Casimir bounds for spins 1 on a singly bridged pair of triangles

All 6 sites have spin s = 1. H = Σ J Sᵢ·Sⱼ over 7 bonds:
J = 4 on 3–4
J = 1 on 1–2, 1–3, 2–3, 4–5, 4–6, 5–6
Bound E₀, the lowest of its 729 energies, by splitting H into solvable pieces.

Bounds are rounded outwards (lower ones down, upper ones up). Gaps come from the printed bounds.

If H is a sum of pieces, E₀ is at least the sum of their lowest eigenvalues. S(A) sums the spins on the sites A, so S(A)² = Σ s(s+1) + 2Σ Sᵢ·Sⱼ. Two such spins of sizes a and b, coupled to c (written a ⊗ b → c), have S(A)·S(B) = [c(c+1) − a(a+1) − b(b+1)]/2. Images are under the 8 symmetries generated by (5 6), (1 2) and (1 5)(2 6)(3 4).

Minimizing each bond, E₀ ≥ −6×1×(1 + 1) − 4×1×(1 + 1) = −20. That would need S₃·S(1,2,4) = −3×2 = −6, below its minimum −4.

A star is a site with some of its neighbours. A linear program shares the couplings among stars:
  S₃·S(1,4) ≥ −1×(2 + 1) = −3; likewise S₃·S(2,4), S₄·S(3,5) and S₄·S(3,6)
  S₁·S₂ ≥ −1×(1 + 1) = −2; likewise S₅·S₆
Pairs in several pieces get their full J: 4×1 = 4 on 3–4 (and pairs equivalent by symmetry). So E₀ ≥ −4×3 − 2×2 = −16. No weights do better: ⟨Sᵢ·Sⱼ⟩ = −2 on 1–2, 3–4, 5–6; −1 on 1–3, 2–3, 4–5, 4–6 obeys all such inequalities at this energy. But it makes S(1,2,3)² = 6 + 2×(−2 − 2×1) = −2, below its minimum 0.

Adding triangles:
  0.5 S(1,2,3)² ≥ 0; likewise S(4,5,6)²
  4 S₃·S₄ ≥ −4×1×(1 + 1) = −8
Subtract the squares' s(s+1) terms, 3×2 = 6. So E₀ ≥ −8 − 6 = −14.

S(A)², S(B)² and S(A)·S(B) commute, so mixed pieces are solvable too, bonded or not:
  S₃·S(1,2,4) + 0.25 S(1,2,4)² is least at 1 ⊗ 2 → 1: (−3) + 0.25×6 = −1.5 [2 images]
  −0.5 S₃·S(5,6) + 0.25 S(5,6)² is least at 1 ⊗ 1 → 2: −0.5×1 + 0.25×2 = 0 [2 images]
  2 S₃·S₄ ≥ −2×1×(1 + 1) = −4
Pairs in several pieces get their full J: 2×0.5 = 1 on 1–2; 0.5 − 0.5 = 0 on 1–4; 2 + 2×1 = 4 on 3–4 (and pairs equivalent by symmetry). Subtract the squares' s(s+1) terms, 2.5×2 = 5. So E₀ ≥ −2×1.5 − 4 − 5 = −12.

Any state's mean energy bounds E₀ from above. A collinear state with 2, 4 down frustrates 1–3, 5–6 and gives −4 − 4×1 + 2×1 = −6. In a coupled state Sᵢ acts as gᵢS(A) (projection theorem), with g = 1 at first. Joining A to B adds the energy K times the product S(A)·S(B), where K = Σ J gᵢgⱼ over the bonds between them:
  S₁ with S₂, 1 ⊗ 1 → 0: product (0 − 2 − 2)/2 = −2, K = 1, energy −2.
  S₅ with S₆, 1 ⊗ 1 → 0: product (0 − 2 − 2)/2 = −2, K = 1, energy −2.
  S₃ with S₄, 1 ⊗ 1 → 0: product (0 − 2 − 2)/2 = −2, K = 4, energy −8.
So E₀ ≤ −2×2 − 8 = −12, with S = 0.

method | certified E₀ | relative gap to −12.000
7 bonds | ≥ −20.000 | 67%
+ 12 stars | ≥ −16.000 | 33%
+ 2 triangles | ≥ −14.000 | 17%
5 pieces as above | ≥ −12.000 | 0
SDP, ⟨O†O⟩ ≥ 0 for O linear in the spins (5 moments, <0.1 s) | ≥ −14.001 | 17%
SDP, O quadratic (33 moments, <0.1 s) | ≥ −12.00001 | <0.001%
collinear | ≤ −6.000 | 50%
coupled | ≤ −12.000 | 0

The bounds meet: E₀ = −12 exactly, and the coupled state minimizes every piece of the last split at once.